# Aronszajn's intermediate Hamiltonians, which keep a few squares of a positive perturbation: the out-of-plane π and unpaired electrons of the triplet CC([N])=S with its C2–S bond stretched to 2.40 Å

The triplet C₂H₃NS (SMILES CC([N])=S, with its heavy atoms numbered from the left), with its C2–S bond stretched from 1.80 to 2.40 Å. Its heavy atoms lie in the xy plane. Bond lengths in Å: C2–N 1.22. We keep 4 electrons in 4 localized ROHF/6-31G orbitals of the triplet, and freeze the other 34. Filled in the mean field: 1 = πz(C2–N). Half filled: 2 = pz(S), 3 = p(N) + p(S). Empty: 4 = πz*(C2–N). The exchange integrals (pq|pq) listed below are rounded up, to keep the repulsion positive.

H = Σ h_pq E_pq + ½ Σ (pq|rs) (E_pq E_rs − δ_qr E_ps), where E_pq = a†_p↑ a_q↑ + a†_p↓ a_q↓. It is defined by these rounded integrals, in units of 10 millihartree, with h_pq = h_qp and (pq|rs) = (qp|rs) = (rs|pq). Any others are zero.
h11 = −140, h22 = −121, h33 = −125, h44 = −103, h14 = 2, h24 = −1
(11|11) = 51, (11|22) = 18, (11|33) = 23, (11|44) = 51, (22|22) = 48, (22|33) = 40, (22|44) = 19, (33|33) = 42, (33|44) = 24, (44|44) = 55
(12|12) = 1, (14|14) = 16, (23|23) = 3, (24|24) = 1
(11|12) = −2, (11|14) = −5, (11|24) = 2, (22|12) = 1, (22|14) = 2, (22|24) = −2, (33|12) = 1, (33|14) = 1, (33|24) = −1, (44|12) = −2, (44|24) = 1
(12|14) = 1, (14|24) = −1

Proved bounds are rounded outwards, and the gaps between them come from the printed numbers. Means, estimates and other approximate numbers below are rounded one at a time, so a list of them can miss its exact total in the last digit, and one that shows as zero may just be small.

Let E be the lowest energy of 4 electrons in a triplet. The plan is to write H = B + V, where B's spectrum is known and V is positive, and then to keep just enough of V. We use the whole space to decide what to keep. But the proof needs V's action on only a few states, so it also works when there are infinitely many, provided that B has only finitely many levels, and no continuum, below E. Write n1 = E_11, T12 = E_12 + E_21 and so on.

## A trial state

H is small enough to diagonalize numerically, so we use the ground state and its energy to choose a short trial state, allowing up to nine configurations and 30 determinants in all. For an upper bound, mix these configurations, where |2↑↑0⟩ means a†_1↑ a†_1↓ a†_2↑ a†_3↑ acting on the vacuum, and so on:
φ1 = |2↑↑0⟩
φ2 = |0↑↑2⟩
φ3 = |02↑↑⟩
φ4 = |↑↑↑↓⟩ − |↓↑↑↑⟩
φ5 = |20↑↑⟩
The determinant |2↑↑0⟩ has the energy −2·140 − 121 − 125 + 51 + 2·18 + 2·23 + 40 − 1 − 3 = −357. By the Slater–Condon rules, the lower triangle of ⟨φi|H + 357|φj⟩ is
φ1: 0
φ2: 16, 82
φ3: 1, −3, 73
φ4: 0, 10, −1, 110
φ5: −1, 1, 1, −1, 56
Take ψ = 100 φ1 − 19 φ2 − 2 φ3 + 2 φ4 + 2 φ5. Then ⟨ψ|H + 357|ψ⟩ = −32114 and ⟨ψ|ψ⟩ = 10377, so E ≤ −357 − 32114/10377 ≤ −360.09.

## Choosing the solvable part

Taking V to be the whole repulsion would leave a lowest energy of about −526, which is far too low. So put only the repulsion of the density's fluctuation into V. That is ½ Σ (pq|rs) δE_pq δE_rs, with each δE measured from its mean in φ1, and an exact Cholesky factorization shows that it is a sum of squares. What it leaves of H is
−269 − 31 n1 − 23.5 n2 − 19.5 n3 + 6 n4 − T12 − 2.5 T14
Squaring a_p ± a_q and its adjoint bounds each ±T_pq by n_p + n_q, by 4 − n_p − n_q, and so by 2. Use the first if φ1 has fewer than two electrons in p and q, the second if it has more, and otherwise 2. Putting those squares into V too leaves
B = −278 − 30 n1 − 22.5 n2 − 19.5 n3 + 6 n4

From here on, measure energies from −357, so that the upper bound from ψ is −3.09. With the occupations written in a row, the lowest of B's 15 triplet levels are
−23 for 2110, −15.5 for 1210, −12.5 for 1120, 2.5 for 2101, 5.5 for 2011, 10 for 1201
Each square that we keep will have rank one, so adding it to B can lift only one level past a given energy. So a tight bound needs a square for each level of B below E. If no level lies between E and the energy of ψ, that is three squares.

## Keeping one square

Since V = H − B is positive, the Cauchy–Schwarz inequality gives V ≥ V|ψ⟩⟨ψ|V/⟨ψ|V|ψ⟩. More generally, for several states u,
V ≥ Σ V|u_j⟩ (S⁻¹)_jk ⟨u_k|V, with S_jk = ⟨u_j|V|u_k⟩,
because the difference is (1 − R)† V (1 − R), for R = Σ |u_j⟩ (S⁻¹)_jk ⟨u_k|V. Call B plus the right-hand side H′. It acts on each u just as H does, so it is best to start with a good trial state.
For the normalized ψ, V has a mean of about 17.3, and Vψ has a length of about 21.9, with 79% of its weight on 2110 and 20% on 0112, leaving out any smaller parts.

The lowest levels of H′ are now about −15.50, −12.50 and −3.14. In its lowest state, the part of V that has been left out has a mean of about 48.50.

## The second square

Let w be the lowest state of H′, normalized, and V′ the part of V that is left out. Adding a state χ to the u raises the energy of w by ⟨χ|V′|w⟩²/⟨χ|V′|χ⟩, but the lowest level can't rise past the present second one. For each new square, we evaluate that formula for every configuration of up to six determinants that the u don't already span. The leading candidates are those in the top three, either by that formula or by their weight in w. Here are the leading candidates out of 15 configurations, with computed values.

|2↑↑0⟩: weight 0.000 in w, raises its energy by 0.00, new lowest level −15.50
|↑2↑0⟩: weight 1.000 in w, raises its energy by 48.50, new lowest level −12.50
|↑↓↑↑⟩ − |↓↑↑↑⟩: weight 0.000 in w, raises its energy by 0.38, new lowest level −15.31
|02↑↑⟩: weight 0.000 in w, raises its energy by 0.93, new lowest level −15.12
|0↑↑2⟩: weight 0.000 in w, raises its energy by 0.04, new lowest level −15.47

Take χ1 = |↑2↑0⟩. For the normalized χ1, V has a mean of about 48.5, and Vχ1 has a length of about 49.2, with 97% of its weight on 1210 and 2.0% on 0211, leaving out any smaller parts.

The lowest levels of H′ are now about −12.50, −3.14 and 2.50. In its lowest state, the part of V that has been left out has a mean of about 40.50.

## The third square

|2↑↑0⟩: weight 0.000 in w, raises its energy by 0.00, new lowest level −12.50
|2↑0↑⟩: weight 0.000 in w, raises its energy by 0.00, new lowest level −12.50
|↑↑20⟩: weight 1.000 in w, raises its energy by 40.50, new lowest level −3.14
|↑02↑⟩: weight 0.000 in w, raises its energy by 0.21, new lowest level −12.38
|0↑2↑⟩: weight 0.000 in w, raises its energy by 0.81, new lowest level −12.14

Take χ2 = |↑↑20⟩. For the normalized χ2, V has a mean of about 40.5, and Vχ2 has a length of about 41.0, with 98% of its weight on 1120 and 2.1% on 0121, leaving out any smaller parts.

The lowest levels of H′ are now about −3.14, 2.50 and 5.51. In its lowest state, the part of V that has been left out has a mean of about 0.07.
The lowest level is now within about 12% of the upper bound, which is our rule for stopping.

## Proving the bound

Completing squares in two different orders shows that the number of levels of H′ below L is the number of levels of B below L, less the number of negative eigenvalues of the Weinstein–Aronszajn matrix
W_jk = S_jk + ⟨u_j|V (B − L)⁻¹ V|u_k⟩.
Take L = −3.15, which has three levels of B below it. With the states as written, and not normalized, the lower triangle of W is about
ψ: −94.9
χ1: 17.2, −139
χ2: 0, 0, −133
Gaussian elimination in exact arithmetic, on the unrounded matrix, gives pivots of about −95, −136 and −133, of which three are negative. So H′ has no level below L, and E ≥ −357 − 3.15 = −360.15.

## Result

So −360.15 ≤ E ≤ −360.09 is proved for this Hamiltonian. The window is 0.06 wide (about 0.60 millihartree), against the 3.09 by which the upper bound lies below the mean-field determinant. Diagonalizing in floating point gives E ≈ −360.11, which isn't part of the proof.

# The same method for the out-of-plane π and unpaired electrons of the triplet CC([N])=S with its C2–S bond stretched to 3.30 Å

The triplet C₂H₃NS (SMILES CC([N])=S, with its heavy atoms numbered from the left), with its C2–S bond stretched from 1.80 to 3.30 Å. Its heavy atoms lie in the xy plane. Bond lengths in Å: C2–N 1.22. We keep 4 electrons in 4 localized ROHF/6-31G orbitals of the triplet, and freeze the other 34. Filled in the mean field: 1 = πz(C2–N). Half filled: 2 = pz(S), 3 = p(S). Empty: 4 = πz*(C2–N). The exchange integrals (pq|pq) listed below are rounded up, to keep the repulsion positive.

H = Σ h_pq E_pq + ½ Σ (pq|rs) (E_pq E_rs − δ_qr E_ps), where E_pq = a†_p↑ a_q↑ + a†_p↓ a_q↓. It is defined by these rounded integrals, in units of 10 millihartree, with h_pq = h_qp and (pq|rs) = (qp|rs) = (rs|pq). Any others are zero.
h11 = −127, h22 = −116, h33 = −117, h44 = −90, h14 = 3
(11|11) = 51, (11|22) = 14, (11|33) = 15, (11|44) = 51, (22|22) = 48, (22|33) = 43, (22|44) = 14, (33|33) = 48, (33|44) = 15, (44|44) = 54
(14|14) = 16, (23|23) = 3
(11|14) = −5, (22|14) = 1, (33|14) = 1

Let E be the lowest energy of 4 electrons in a triplet.

## A trial state

H is small enough to diagonalize numerically, so we use the ground state and its energy to choose a short trial state, allowing up to nine configurations and 30 determinants in all. For an upper bound, mix these configurations, where |2↑↑0⟩ means a†_1↑ a†_1↓ a†_2↑ a†_3↑ acting on the vacuum, and so on:
φ1 = |2↑↑0⟩
φ2 = |0↑↑2⟩
φ3 = |↑↑↑↓⟩ − |↓↑↑↑⟩
The determinant |2↑↑0⟩ has the energy −2·127 − 116 − 117 + 51 + 2·14 + 2·15 + 43 − 3 = −338. By the Slater–Condon rules, the lower triangle of ⟨φi|H + 338|φj⟩ is
φ1: 0
φ2: 16, 77
φ3: 0, 10, 106
Take ψ = 50 φ1 − 10 φ2 + φ3. Then ⟨ψ|H + 338|ψ⟩ = −8394 and ⟨ψ|ψ⟩ = 2602, so E ≤ −338 − 8394/2602 ≤ −341.22.

## Choosing the solvable part

Taking V to be the whole repulsion would leave a lowest energy of about −487, which is far too low. So put only the repulsion of the density's fluctuation into V. That is ½ Σ (pq|rs) δE_pq δE_rs, with each δE measured from its mean in φ1, and an exact Cholesky factorization shows that it is a sum of squares. What it leaves of H is
−251 − 29.5 n1 − 22.5 n2 − 21.5 n3 + 6 n4 − 2.5 T14
Squaring a_p ± a_q and its adjoint bounds each ±T_pq by n_p + n_q, by 4 − n_p − n_q, and so by 2. Use the first if φ1 has fewer than two electrons in p and q, the second if it has more, and otherwise 2. Putting those squares into V too leaves
B = −256 − 29.5 n1 − 22.5 n2 − 21.5 n3 + 6 n4

From here on, measure energies from −338, so that the upper bound from ψ is −3.22. With the occupations written in a row, the lowest of B's 15 triplet levels are
−21 for 2110, −14 for 1210, −13 for 1120, 6.5 for 2101, 7.5 for 2011, 13.5 for 1201
Each square that we keep will have rank one, so adding it to B can lift only one level past a given energy. So a tight bound needs a square for each level of B below E. If no level lies between E and the energy of ψ, that is three squares.

## Keeping one square

For the normalized ψ, V has a mean of about 15.0, and Vψ has a length of about 20.4, with 73% of its weight on 2110 and 27% on 0112, leaving out any smaller parts.

The lowest levels of H′ are now about −14.00, −13.00 and −3.23. In its lowest state, the part of V that has been left out has a mean of about 50.00.

## The second square

Here are the leading candidates out of 15 configurations, with computed values.

|2↑↑0⟩: weight 0.000 in w, raises its energy by 0.00, new lowest level −14.00
|2↑0↑⟩: weight 0.000 in w, raises its energy by 0.00, new lowest level −14.00
|↑2↑0⟩: weight 1.000 in w, raises its energy by 50.00, new lowest level −13.00
|02↑↑⟩: weight 0.000 in w, raises its energy by 0.70, new lowest level −13.72

Take χ1 = |↑2↑0⟩. For the normalized χ1, V has a mean of about 50.0, and Vχ1 has a length of about 50.4, with 99% of its weight on 1210, leaving out any smaller parts.

The lowest levels of H′ are now about −13.00, −3.23 and 6.50. In its lowest state, the part of V that has been left out has a mean of about 49.00.

## The third square

|2↑↑0⟩: weight 0.000 in w, raises its energy by 0.00, new lowest level −13.00
|2↑0↑⟩: weight 0.000 in w, raises its energy by 0.00, new lowest level −13.00
|↑↑20⟩: weight 1.000 in w, raises its energy by 49.00, new lowest level −3.23
|0↑2↑⟩: weight 0.000 in w, raises its energy by 0.71, new lowest level −12.71

Take χ2 = |↑↑20⟩. For the normalized χ2, V has a mean of about 49.0, and Vχ2 has a length of about 49.4, with 99% of its weight on 1120, leaving out any smaller parts.

The lowest levels of H′ are now about −3.23, 6.50 and 7.50. In its lowest state, the part of V that has been left out has a mean of about 0.00.
The lowest level is now within about 12% of the upper bound, which is our rule for stopping.

## Proving the bound

Take L = −3.23, which has three levels of B below it. With the states as written, and not normalized, the lower triangle of W is about
ψ: −5.09
χ1: 0, −181
χ2: 0, 0, −195
Gaussian elimination in exact arithmetic, on the unrounded matrix, gives pivots of about −5.1, −181 and −195, of which three are negative. So H′ has no level below L, and E ≥ −338 − 3.23 = −341.23.

## Result

So −341.23 ≤ E ≤ −341.22 is proved for this Hamiltonian. The window is 0.01 wide (about 0.10 millihartree), against the 3.22 by which the upper bound lies below the mean-field determinant. Diagonalizing in floating point gives E ≈ −341.23, which isn't part of the proof.